Both bounds from the moments of r₁₂: masses 1 and 1 with the repulsion e^(−r)/(2r)

In the 3D continuum, two particles around a fixed centre have, in scaled units,
H = p₁²/2 + p₂²/2 − 1/r₁ − 1/r₂ + V, with V = e^(−r₁₂)/(2r₁₂).
Bound the lowest energy E.

Final and intermediate bounds are rounded outwards (lower ones down, upper ones up), with their terms rounded in the safe direction and Δ down. Gaps come from the printed bounds.

1. The bare state. Without V the ground state is φ = exp(−r₁ − r₂), at −1, and the next level is 3/8 higher. That alone gives E ≥ −1. Convolving the two clouds gives u = r₁₂ the density (u²/2 + u³ + 2u⁴/3)e^(−2u), so
⟨u⟩ = 35/16, ⟨u²⟩ = 6, ⟨u³⟩ = 315/16, ⟨u⁴⟩ = 75;
⟨ue^(u)⟩ = 107, ⟨u²e^(u)⟩ = 612, ⟨u³e^(u)⟩ = 4140, ⟨u⁴e^(u)⟩ = 32280, ⟨u⁵e^(u)⟩ = 284760;
⟨e^(−u)/u⟩ = 29/162, ⟨e^(−u)⟩ = 43/243, ⟨ue^(−u)⟩ = 179/729, ⟨u²e^(−u)⟩ = 316/729, ⟨u³e^(−u)⟩ = 2020/2187.

2. Lower bounds. For any f(u), write ⟨f⟩φ as fφ plus a part orthogonal to φ. A state's overlap with the first is limited by its ⟨V⟩, and with the second by its excitation energy, through Cauchy–Schwarz. So E ≥ −1 + Δ whenever 0 < Δ < 3/8 and ⟨f⟩²/Δ ≥ ⟨f²/V⟩ + Var f/(3/8 − Δ).
f = 1 is Bazley's choice: ⟨1/V⟩ ≤ 214 allows Δ = 0.00467, so E ≥ −0.99533.
f = 1 − 0.13u: f² = 1 − 0.26u + 0.0169u², ⟨f⟩ ≥ 0.71562, ⟨f²/V⟩ ≤ 35.692 and Var f ≤ 0.02054. As 0.71562²/0.01432 ≥ 35.692 + 0.02054/(3/8 − 0.01432), E ≥ −0.98568.
f = 1 − 0.27u + 0.0163u²: f² = 1 − 0.54u + 0.1055u² − 0.008802u³ + 0.00026569u⁴, ⟨f⟩ ≥ 0.50717, ⟨f²/V⟩ ≤ 9.6387 and Var f ≤ 0.04117. As 0.50717²/0.02636 ≥ 9.6387 + 0.04117/(3/8 − 0.02636), E ≥ −0.97364.

3. Upper bounds. The trial state g(u)φ lies ⟨g′² + Vg²⟩/⟨g²⟩ above −1.
g = 1: E ≤ −1 + 0.089507 ≤ −0.91049.
g = 1 + 0.13u: g² = 1 + 0.26u + 0.0169u² and g′² = 0.0169, so E ≤ −1 + (0.0169 + 0.11459)/1.6701 ≤ −0.92126.
g = 1 + 0.17u − 0.009u²: g² = 1 + 0.34u + 0.0109u² − 0.00306u³ + 0.000081u⁴ and g′² = 0.0289 − 0.00612u + 0.000324u², so E ≤ −1 + (0.01746 + 0.12031)/1.7549 = −7031/7630 ≤ −0.92149.

Result: −0.97364 ≤ E ≤ −0.92149. Relative to the trial energy's rise above step 1, 0.07851, the gaps are 94.1% (constant f), 81.8% (linear f) and 66.4% (quadratic f).

Second case. Two particles around a fixed centre have, in scaled units,
H = p₁²/2 + p₂²/2 − 1/r₁ − 1/r₂ + V, with V = e^(−r₁₂)/(3r₁₂).

1. The bare state. As in the last case.

2. Lower bounds. Now E ≥ −1 + Δ whenever 0 < Δ < 3/8 and ⟨f⟩²/Δ ≥ ⟨f²/V⟩ + Var f/(3/8 − Δ).
f = 1 is Bazley's choice: ⟨1/V⟩ ≤ 321 allows Δ = 0.00311, so E ≥ −0.99689.
f = 1 − 0.13u: f² = 1 − 0.26u + 0.0169u², ⟨f⟩ ≥ 0.71562, ⟨f²/V⟩ ≤ 53.538 and Var f ≤ 0.02054. As 0.71562²/0.00955 ≥ 53.538 + 0.02054/(3/8 − 0.00955), E ≥ −0.99045.
f = 1 − 0.27u + 0.0163u²: f² = 1 − 0.54u + 0.1055u² − 0.008802u³ + 0.00026569u⁴, ⟨f⟩ ≥ 0.50717, ⟨f²/V⟩ ≤ 14.458 and Var f ≤ 0.04117. As 0.50717²/0.01765 ≥ 14.458 + 0.04117/(3/8 − 0.01765), E ≥ −0.98235.

3. Upper bounds. The trial state g(u)φ lies ⟨g′² + Vg²⟩/⟨g²⟩ above −1.
g = 1: E ≤ −1 + 0.059671 ≤ −0.94032.
g = 1 + 0.08u: g² = 1 + 0.16u + 0.0064u² and g′² = 0.0064, so E ≤ −1 + (0.0064 + 0.069633)/1.3884 ≤ −0.94523.
g = 1 + 0.1u − 0.005u²: g² = 1 + 0.2u − 0.001u³ + 0.000025u⁴ and g′² = 0.01 − 0.002u + 0.0001u², so E ≤ −1 + (0.006225 + 0.071331)/1.4196 ≤ −0.94536.

Result: −0.98235 ≤ E ≤ −0.94536. Relative to the trial energy's rise above step 1, 0.05464, the gaps are 94.3% (constant f), 82.5% (linear f) and 67.7% (quadratic f).

Third case. Two particles around a fixed centre have, in scaled units,
H = p₁²/2 + p₂²/2 − 1/r₁ − 1/r₂ + V, with V = e^(−r₁₂)/(4r₁₂).

1. The bare state. As in the last case.

2. Lower bounds. Now E ≥ −1 + Δ whenever 0 < Δ < 3/8 and ⟨f⟩²/Δ ≥ ⟨f²/V⟩ + Var f/(3/8 − Δ).
f = 1 is Bazley's choice: ⟨1/V⟩ ≤ 428 allows Δ = 0.00233, so E ≥ −0.99767.
f = 1 − 0.13u: f² = 1 − 0.26u + 0.0169u², ⟨f⟩ ≥ 0.71562, ⟨f²/V⟩ ≤ 71.384 and Var f ≤ 0.02054. As 0.71562²/0.00716 ≥ 71.384 + 0.02054/(3/8 − 0.00716), E ≥ −0.99284.
f = 1 − 0.27u + 0.0163u²: f² = 1 − 0.54u + 0.1055u² − 0.008802u³ + 0.00026569u⁴, ⟨f⟩ ≥ 0.50717, ⟨f²/V⟩ ≤ 19.278 and Var f ≤ 0.04117. As 0.50717²/0.01326 ≥ 19.278 + 0.04117/(3/8 − 0.01326), E ≥ −0.98674.

3. Upper bounds. The trial state g(u)φ lies ⟨g′² + Vg²⟩/⟨g²⟩ above −1.
g = 1: E ≤ −1 + 0.044754 ≤ −0.95524.
g = 1 + 0.06u: g² = 1 + 0.12u + 0.0036u² and g′² = 0.0036, so E ≤ −1 + (0.0036 + 0.050283)/1.2841 ≤ −0.95803.
g = 1 + 0.08u − 0.005u²: g² = 1 + 0.16u − 0.0036u² − 0.0008u³ + 0.000025u⁴ and g′² = 0.0064 − 0.0016u + 0.0001u², so E ≤ −1 + (0.0035 + 0.051530)/1.3145 ≤ −0.95813.

Result: −0.98674 ≤ E ≤ −0.95813. Relative to the trial energy's rise above step 1, 0.04187, the gaps are 94.4% (constant f), 82.9% (linear f) and 68.3% (quadratic f).